Sobolev-type inequalities for a sextic-plus-octic potential in three dimensions

(a) A particle in three dimensions has H = −∇² + V with V = r⁸/2 + r⁶ (ħ²/2m = 1). E₀ is its lowest energy with angular momentum ℓ = 2. Bound E₀ from below by integrals over the classically allowed region.
(b) As in (a), with V = 2r⁸ + r⁶.
(c) As in (a), with V = 9r⁸ + r⁶.

Bounds are rounded outwards (lower ones down, upper ones up), and integrals are rounded up. Gaps and percentages come from the rounded numbers as printed.

(a) Writing ψ = r²Yf(r), with Y a spherical harmonic, makes f a radial function in 7 dimensions, with ∇²f = f″ + 6f′/r and weight r⁶.

On the line, a well −v binds with energy at most κ², where κ^(2p − 1) = Cₚ∫vᵖ, C₁ = 1/2, C₂ = 3/16 and C₃ = 5/36 (Keller's sharp form of Sobolev's inequality). In the variable ln r, H ≥ μ says that the well r²(μ − V) binds with κ ≤ 5/2. V increases, so for μ = V(R) it is enough that Cₚ∫r^(2p − 1)(μ − V)ᵖ dr over (0, R) is at most (5/2)^(2p − 1).

With r = Rs, μ − V = a(1 − s⁸) + b(1 − s⁶), where a = R⁸/2 and b = R⁶. Let Iₚ = ∫r^(2p − 1)(μ − V)ᵖ over (0, R).

I₁ = R²(2a/5 + 3b/8) = R¹⁰/5 + 3R⁸/8. At R = 1.27, with each term rounded up, that is at most 2.184 + 2.538 = 4.722, within the allowed 5, so E₀ ≥ (1/2)·1.27⁸ + 1.27⁶ > 7.57.

I₂ = R⁴(2a²/15 + 11ab/45 + 9b²/80) = R²⁰/30 + 11R¹⁸/90 + 9R¹⁶/80. At R = 1.38, with each term rounded up, that is at most 20.92 + 40.27 + 19.47 = 80.66, within the allowed 250/3, so E₀ ≥ (1/2)·1.38⁸ + 1.38⁶ > 13.48.

I₃ = R⁶(64a³/1155 + 58a²b/385 + 187ab²/1365 + b³/24) = 8R³⁰/1155 + 29R²⁸/770 + 187R²⁶/2730 + R²⁴/24. At R = 1.37, with each term rounded up, that is at most 87.6 + 253.6 + 245.8 + 79.7 = 666.7, within the allowed 5625/8, so E₀ ≥ (1/2)·1.37⁸ + 1.37⁶ > 12.81.

Upper bound. The mean energy of any trial state is at least E₀. The state f = e^(−ar²/2) has ⟨rⁿ⁺²⟩/⟨rⁿ⟩ = (n + 7)/(2a), and kinetic energy 7a/2. So ⟨H⟩ = 7a/2 + 9009/(32a⁴) + 693/(8a³), which has a minimum near a = 3.58, and a = 7/2 gives E₀ ≤ 49/4 + 1287/686 + 99/49 = 22153/1372 < 16.15.

So 13.48 ≤ E₀ ≤ 16.15, a gap of 17% of the height above the bottom of the well. Numerically (uncertified) E₀ ≈ 15.534. On the same scale the lower bounds 7.57, 13.48 and 12.81 miss it by 51%, 13% and 18%, and the upper by 4.0%.

(b) With r = Rs, μ − V = a(1 − s⁸) + b(1 − s⁶), where a = 2R⁸ and b = R⁶.

I₁ = R²(2a/5 + 3b/8) = 4R¹⁰/5 + 3R⁸/8. At R = 1.15, with each term rounded up, that is at most 3.237 + 1.148 = 4.385, within the allowed 5, so E₀ ≥ 2·1.15⁸ + 1.15⁶ > 8.43.

I₂ = R⁴(2a²/15 + 11ab/45 + 9b²/80) = 8R²⁰/15 + 22R¹⁸/45 + 9R¹⁶/80. At R = 1.254, with each term rounded up, that is at most 49.32 + 28.75 + 4.21 = 82.28, within the allowed 250/3, so E₀ ≥ 2·1.254⁸ + 1.254⁶ > 16.11.

I₃ = R⁶(64a³/1155 + 58a²b/385 + 187ab²/1365 + b³/24) = 512R³⁰/1155 + 232R²⁸/385 + 374R²⁶/1365 + R²⁴/24. At R = 1.245, with each term rounded up, that is at most 317.6 + 278.5 + 81.7 + 8.1 = 685.9, within the allowed 5625/8, so E₀ ≥ 2·1.245⁸ + 1.245⁶ > 15.26.

Upper bound. The state f = e^(−ar²/2) has ⟨rⁿ⁺²⟩/⟨rⁿ⟩ = (n + 7)/(2a), and kinetic energy 7a/2. So ⟨H⟩ = 7a/2 + 9009/(8a⁴) + 693/(8a³), which has a minimum near a = 4.38, and a = 4 gives E₀ ≤ 14 + 9009/2048 + 693/512 = 40453/2048 < 19.76.

A more flexible state does better. Take f = (1 + 4r²)φ with φ = e^(−3r²), so that f′/φ = 2r − 24r³. Averaging over the normalized φ², ⟨rⁿ⁺²⟩/⟨rⁿ⟩ = (n + 7)/12, so ⟨r²⟩ = 7/12, ⟨r⁴⟩ = 7/16, ⟨r⁶⟩ = 77/192, ⟨r⁸⟩ = 1001/2304, ⟨r¹⁰⟩ = 5005/9216 and ⟨r¹²⟩ = 85085/110592. Then
  norm = ⟨16r⁴ + 8r² + 1⟩ = 7 + 14/3 + 1 = 38/3
  kinetic = ⟨576r⁶ − 96r⁴ + 4r²⟩ = 231 − 42 + 7/3 = 574/3
  potential = ⟨32r¹² + 32r¹⁰ + 10r⁸ + r⁶⟩ = 85085/3456 + 5005/288 + 5005/1152 + 77/192 = 80773/1728
and E₀ ≤ (574/3 + 80773/1728)/(38/3) < 18.80.

So 16.11 ≤ E₀ ≤ 18.80, a gap of 14% of the height above the bottom of the well. Numerically (uncertified) E₀ ≈ 18.577. On the same scale the lower bounds 8.43, 16.11 and 15.26 miss it by 55%, 13% and 18%, and the upper bounds 19.76 and 18.80 by 6.4% and 1.2%.

(c) With r = Rs, μ − V = a(1 − s⁸) + b(1 − s⁶), where a = 9R⁸ and b = R⁶.

I₁ = R²(2a/5 + 3b/8) = 18R¹⁰/5 + 3R⁸/8. At R = 1.02, with each term rounded up, that is at most 4.389 + 0.44 = 4.829, within the allowed 5, so E₀ ≥ 9·1.02⁸ + 1.02⁶ > 11.6.

I₂ = R⁴(2a²/15 + 11ab/45 + 9b²/80) = 54R²⁰/5 + 11R¹⁸/5 + 9R¹⁶/80. At R = 1.098, with each term rounded up, that is at most 70.07 + 11.84 + 0.51 = 82.42, within the allowed 250/3, so E₀ ≥ 9·1.098⁸ + 1.098⁶ > 20.7.

I₃ = R⁶(64a³/1155 + 58a²b/385 + 187ab²/1365 + b³/24) = 15552R³⁰/385 + 4698R²⁸/385 + 561R²⁶/455 + R²⁴/24. At R = 1.09, with each term rounded up, that is at most 536 + 136.3 + 11.6 + 0.4 = 684.3, within the allowed 5625/8, so E₀ ≥ 9·1.09⁸ + 1.09⁶ > 19.6.

Upper bound. The state f = e^(−ar²/2) has ⟨rⁿ⁺²⟩/⟨rⁿ⟩ = (n + 7)/(2a), and kinetic energy 7a/2. So ⟨H⟩ = 7a/2 + 81081/(16a⁴) + 693/(8a³), which has a minimum near a = 5.74, and a = 6 gives E₀ ≤ 21 + 1001/256 + 77/192 = 19439/768 < 25.4.

A more flexible state does better. Take f = (1 + 6r²)φ with φ = e^(−15r²/4), so that f′/φ = 9r/2 − 45r³. Averaging over the normalized φ², ⟨rⁿ⁺²⟩/⟨rⁿ⟩ = (n + 7)/15, so ⟨r²⟩ = 7/15, ⟨r⁴⟩ = 7/25, ⟨r⁶⟩ = 77/375, ⟨r⁸⟩ = 1001/5625, ⟨r¹⁰⟩ = 1001/5625 and ⟨r¹²⟩ = 17017/84375. Then
  norm = ⟨36r⁴ + 12r² + 1⟩ = 252/25 + 28/5 + 1 = 417/25
  kinetic = ⟨2025r⁶ − 405r⁴ + 81r²/4⟩ = 2079/5 − 567/5 + 189/20 = 6237/20
  potential = ⟨324r¹² + 144r¹⁰ + 21r⁸ + r⁶⟩ = 204204/3125 + 16016/625 + 7007/1875 + 77/375 = 296604/3125
and E₀ ≤ (6237/20 + 296604/3125)/(417/25) < 24.4.

So 20.7 ≤ E₀ ≤ 24.4, a gap of 15% of the height above the bottom of the well. Numerically (uncertified) E₀ ≈ 24.03. On the same scale the lower bounds 11.6, 20.7 and 19.6 miss it by 52%, 14% and 18%, and the upper bounds 25.4 and 24.4 by 5.7% and 1.5%.